Building the Kantorovich potential of four atoms on 10 sites of a simple cubic lattice

A finite lattice model has four atoms, at most one per site. The sites are A (0,0,0), B (2,0,0), C (0,1,0), D (1,1,0), E (2,1,0), F (0,1,1), G (2,1,1), H (3,1,1), J (1,1,2), K (3,1,2). The soft-core pair energy 200/(1 + r⁶/64) is rounded to w = 197, 178, 141, 100, 68, 46, 22, 16, 12, 9, 6, 5 at squared distances r² = 1, 2, 3, 4, 5, 6, 8, 9, 10, 11, 13, 14. The mean occupations are ρ = A 0.2, B 0.3, C 0.2, D 0.3, E 0.4, F 0.3, G 0.5, H 0.7, J 0.7, K 0.4. A plan is a mixture of configurations (lists of occupied sites) with these means, and V is the least mean repulsion of any plan. No quantum state with these occupations has less.

The pair energies are
    B   C   D   E   F   G   H   J   K
A 100 197 178  68 178  46   9  46   5
B      68 178 197  46 178 141  46  46
C         197 100 197  68  12  68   6
D             197 178 178  68 100  22
E                  68 197 178  68  68
F                     100  16 178  12
G                         197 178 178
H                              68 197
J                                 100

Given any potential u on the sites, call a configuration's repulsion minus its sum of u its net energy. If c is the lowest of the 210 net energies, averaging gives V ≥ c + Σ u_i ρ_i. Start from u = 0. The lowest configuration is BCJK, so V ≥ c = 68 + 46 + 46 + 68 + 6 + 100 = 334.

If every lowest configuration has at most k atoms in a set S, but ρ(S) > k, raising u on S by δ gains δ(ρ(S) − k), until a fuller configuration ties. Each step scans many sets for an S with a large gain. It lists the configurations that are lowest, then one that ties with them soonest and its present net energy. A site written twice counts double, and is raised by 2δ.
1. S = DGH has ρ = 1.5 but gets none from BCJK. ACHJ has 1 there, at 400, so δ = 66. Now u = (0, 0, 0, 66, 0, 0, 66, 66, 0, 0), c = 334, V ≥ 433.
2. S = BDEG has ρ = 1.5 but gets at most 1 from ACHJ, BCJK. BDFK has 2 there, at 482 − 66 = 416, so δ = 82. Now u = (0, 82, 0, 148, 82, 0, 148, 66, 0, 0), c = 252, V ≥ 474.
3. S = FGJ has ρ = 1.5 but gets 1 from BCJK, BDFK. AGHJ has 2 there, at 544 − 148 − 66 = 330, so δ = 78. Now u = (0, 82, 0, 148, 82, 78, 226, 66, 78, 0), c = 174, V ≥ 513.
4. S = CDEG has ρ = 1.4 but gets 1 from AGHJ, BCJK, BDFK, BFGK. DFGK has 2 there, at 668 − 148 − 78 − 226 = 216, so δ = 42. Now u = (0, 82, 42, 190, 124, 78, 268, 66, 78, 0), c = 132, V ≥ 529.8.
5. S = EHK has ρ = 1.5 but gets 1 from AGHJ, BCJK, BDFK, BFGK, DFGK. AEJK has 2 there, at 355 − 124 − 78 = 153, so δ = 21. Now u = (0, 82, 42, 190, 145, 78, 268, 87, 78, 21), c = 111, V ≥ 540.3.
6. S = BDEGHJK has ρ = 3.3 but gets 3 from AEJK, AGHJ, BCJK, BDFK, BEFK, BFGK, DEFK, DFGK, EFGK. BDJK has 4 there, at 492 − 82 − 190 − 78 − 21 = 121, so δ = 10. Now u = (0, 92, 42, 200, 155, 78, 278, 97, 88, 31), c = 81, V ≥ 543.3.
7. S = EH has ρ = 1.1 but gets at most 1 from AEJK, AGHJ, BCJK, BDFK, BDJK, BEFK, BFGK, DEFK, DEJK, DFGK, EFGK. AEHJ has 2 there, at 437 − 155 − 97 − 88 = 97, so δ = 16. Now u = (0, 92, 42, 200, 171, 78, 278, 113, 88, 31), c = 65, V ≥ 544.9.
8. S = BCDEGH has ρ = 2.4 but gets at most 2 from AEHJ, AEJK, AGHJ, BEFK, DEFK, DEJK, EFGK. BCHJ has 3 there, at 403 − 92 − 42 − 113 − 88 = 68, so δ = 3. Now u = (0, 95, 45, 203, 174, 78, 281, 116, 88, 31), c = 59, V ≥ 546.1.
9. S = HK has ρ = 1.1 but gets 1 from AEHJ, AGHJ, BCHJ, BEFK, DEFK, DEJK, DFGH, EFGK. DFHK has 2 there, at 493 − 203 − 78 − 116 − 31 = 65, so δ = 6. Now u = (0, 95, 45, 203, 174, 78, 281, 122, 88, 37), c = 53, V ≥ 546.7.
10. S = BBDEEGGHHJK has ρ = 5.2 but gets at most 5 from AEHJ, AGHJ, BCHJ, BEFK, DEFK, DEJK, DFGH, DFHK, EFGK. DEHJ has 6 there, at 679 − 203 − 174 − 122 − 88 = 92, so δ = 39. Now u = (0, 173, 45, 242, 252, 78, 359, 200, 127, 76), c = −142, V ≥ 554.5.
11. S = HK has ρ = 1.1 but gets 1 from AEHJ, AGHJ, BCHJ, BEFK, DEHJ, DEJK, DFGH, EFGK. DFHK has 2 there, at 493 − 242 − 78 − 200 − 76 = −103, so δ = 39. Now u = (0, 173, 45, 242, 252, 78, 359, 239, 127, 115), c = −181, V ≥ 558.4.
12. S = BEGHHJKK has ρ = 4.1 but gets at most 4 from AEHJ, AGHJ, BCHJ, BEFK, DEHJ, DEJK, DFGH, DFHK, EFGK. DHJK has 5 there, at 555 − 242 − 239 − 127 − 115 = −168, so δ = 13. Now u = (0, 186, 45, 242, 265, 78, 372, 265, 140, 141), c = −233, V ≥ 559.7.
13. S = BDG has ρ = 1.1 but gets at most 1 from AEHJ, AGHJ, BCHJ, BEFK, DEHJ, DEJK, DFHK, DHJK, EFGK. BDHJ has 2 there, at 601 − 186 − 242 − 265 − 140 = −232, so δ = 1. Now u = (0, 187, 45, 243, 265, 78, 373, 265, 140, 141), c = −234, V ≥ 559.8.

The lowest configurations can now be mixed into ρ, and such a plan attains the bound:
probability | configuration | repulsion | sum of u
0.3 | EFGK | 68 + 197 + 68 + 100 + 12 + 178 = 623 | 857
0.2 | AGHJ | 46 + 9 + 46 + 197 + 178 + 68 = 544 | 778
0.2 | BCHJ | 68 + 141 + 46 + 12 + 68 + 68 = 403 | 637
0.1 | BDHJ | 178 + 141 + 46 + 68 + 100 + 68 = 601 | 835
0.1 | DEHJ | 197 + 68 + 100 + 178 + 68 + 68 = 679 | 913
0.1 | DHJK | 68 + 100 + 22 + 68 + 197 + 100 = 555 | 789
Hence V = 0.3·623 + 0.2·544 + 0.2·403 + 0.1·601 + 0.1·679 + 0.1·555 = 559.8, which is 235.18 below the mean field, Σ_{i<j} w_ij ρ_i ρ_j = 794.98. Relative to that 235.18, the gap was 96% initially, 20% after step 3, 6.3% after step 7, 2.3% after step 10 and 0.043% after step 12.

Since c doesn't depend on ρ, the same u is a tangent bound for every other density:
charge moved | tangent bound | exact | an optimal plan
0.2 from B to A | 559.8 − 0.2·187 = 522.4 | 527.9 | 0.3 AGHJ + 0.2 EFGK + 0.1 AEHJ + 0.1 BCHJ + 0.1 CDHJ + 0.1 DEJK + 0.1 DFHK
0.2 from D to G | 559.8 + 0.2·130 = 585.8 | 593.2 | 0.2 AGHJ + 0.2 BEJK + 0.2 CGHJ + 0.1 BFGH + 0.1 DHJK + 0.1 EFGH + 0.1 EFGK
0.2 from J to E | 559.8 + 0.2·125 = 584.8 | 590 | 0.3 EFGK + 0.2 AEGH + 0.2 BCHJ + 0.1 BDHJ + 0.1 DEHJ + 0.1 DHJK
0.6 from H to A | 559.8 − 0.6·265 = 400.8 | 517.9 | 0.4 AEGJ + 0.1 ABFK + 0.1 ACGJ + 0.1 ADHJ + 0.1 ADJK + 0.1 BCFK + 0.1 BDFK